A particle in a convex heptagon

The vertices are A(1, 0), B(5, 1), C(4, 4), D(2, 5), E(1, 4), F(0, 2) and G(0, 1). Bound the lowest eigenvalue λ of the continuum −∇² with hard walls.

Bounds are rounded outwards (lower ones down, upper ones up), and mean energies are rounded up. Gaps and errors come from the printed bounds.

Each side has a linear function d that vanishes on it, and a point's distance from it is d/|∇d|.

side | function | length | value at (2, 2) | length/distance
AB | d₁ = 4y + 1 − x | √17 | 7 | 17/7
BC | d₂ = 16 − 3x − y | √10 | 8 | 5/4
CD | d₃ = 12 − x − 2y | √5 | 6 | 5/6
DE | d₄ = x + 3 − y | √2 | 3 | 2/3
EF | d₅ = 2x + 2 − y | √5 | 4 | 5/4
FG | d₆ = x | 1 | 2 | 1/2
GA | d₇ = x + y − 1 | √2 | 3 | 2/3

The area is S = 16.5, the perimeter P = 15.5859, and the last column adds up to Q = 7.5952. As 5d₁ + 7d₂ + 13d₅ = 143, the inradius is R ≤ 143/(5√17 + 7√10 + 13√5) ≤ 1.992. With j = 2.4048255… the first zero of J₀, the classical inequalities for convex regions give:

name | inequality | bound
Hersch | λ ≥ (π/2R)² | 0.6218
Makai | λ ≥ (πP/4S)² | 0.5503
Faber–Krahn | λ ≥ πj²/S | 1.101
Pólya–Szegő | λ ≤ j²Q/2S | 1.332
Pólya | λ ≤ (πP/2S)² | 2.202

Next, |∇ψ|² = (1/10)(∂xψ − 3∂yψ)² + (1/10)(3∂xψ + ∂yψ)². The longest chords in these directions are (19/13)×(1, −3) (between D and (45/13, 8/13)) and (3/2)×(3, 1) (between G and (9/2, 5/2)). On a chord t×v, the squared derivative along v costs at least π²/t², so λ ≥ π²(169/3610 + 2/45) ≥ 0.9006.

Barta's bound is the infimum of −∇²φ/φ for a positive φ. With φ = d₁ d₂^0.8 d₃^0.3 d₄^0.5 d₅^0.5 d₆^0.5 that ratio is

1.6/d₂² + 1.05/d₃² + 0.5/d₄² + 1.25/d₅² + 0.25/d₆² + 1.6/(d₁d₂) + 4.2/(d₁d₃) + 5/(d₁d₄) + 6/(d₁d₅) + 1/(d₁d₆) − 2.4/(d₂d₃) + 1.6/(d₂d₄) + 4/(d₂d₅) + 2.4/(d₂d₆) − 0.3/(d₃d₄) + 0.3/(d₃d₆) − 1.5/(d₄d₅) − 0.5/(d₄d₆) − 1/(d₅d₆).

Exact Bernstein coefficients on 13 triangles show it to be at least 0.822. At (2.1, 2.6), where d = (9.3, 7.1, 4.7, 2.5, 3.6, 2.1, 3.7), it is 0.8246. This bound is below Faber–Krahn's.

Crouzeix–Raviart elements prove λ₂ ≥ 2.73, so Temple's bound is mean − variance/(2.73 − mean). The trial states are d₁d₂d₃d₄d₅d₆d₇ times a polynomial. The mean energy and variance below belong to the polynomial that is best for Temple, and Rayleigh's upper bound has its own.

degree | terms | mean | variance | Temple | Rayleigh | gap/Rayleigh | time
0 | 1 | 1.742 | 1.557 | 0.166 | 1.742 | 90% | 9 ms
1 | 3 | 1.435 | 0.605 | 0.967 | 1.373 | 30% | 10 ms
2 | 6 | 1.4693 | 0.621 | 0.976 | 1.284 | 24% | 10 ms
4 | 15 | 1.486 | 0.581 | 1.018 | 1.217 | 16% | 20 ms
6 | 28 | 1.469 | 0.544 | 1.037 | 1.195 | 13% | 40 ms
8 | 45 | 1.447 | 0.505 | 1.053 | 1.1866 | 11% | 60 ms

Lehmann–Goerisch with 866 quintic finite-element functions gives 1.181501 ≤ λ ≤ 1.181503. Measured from the latter, Temple's error at degree 8 is about 25 times Rayleigh's. At E, with 161.6°, ψ grows as r^1.11, but these polynomials as r².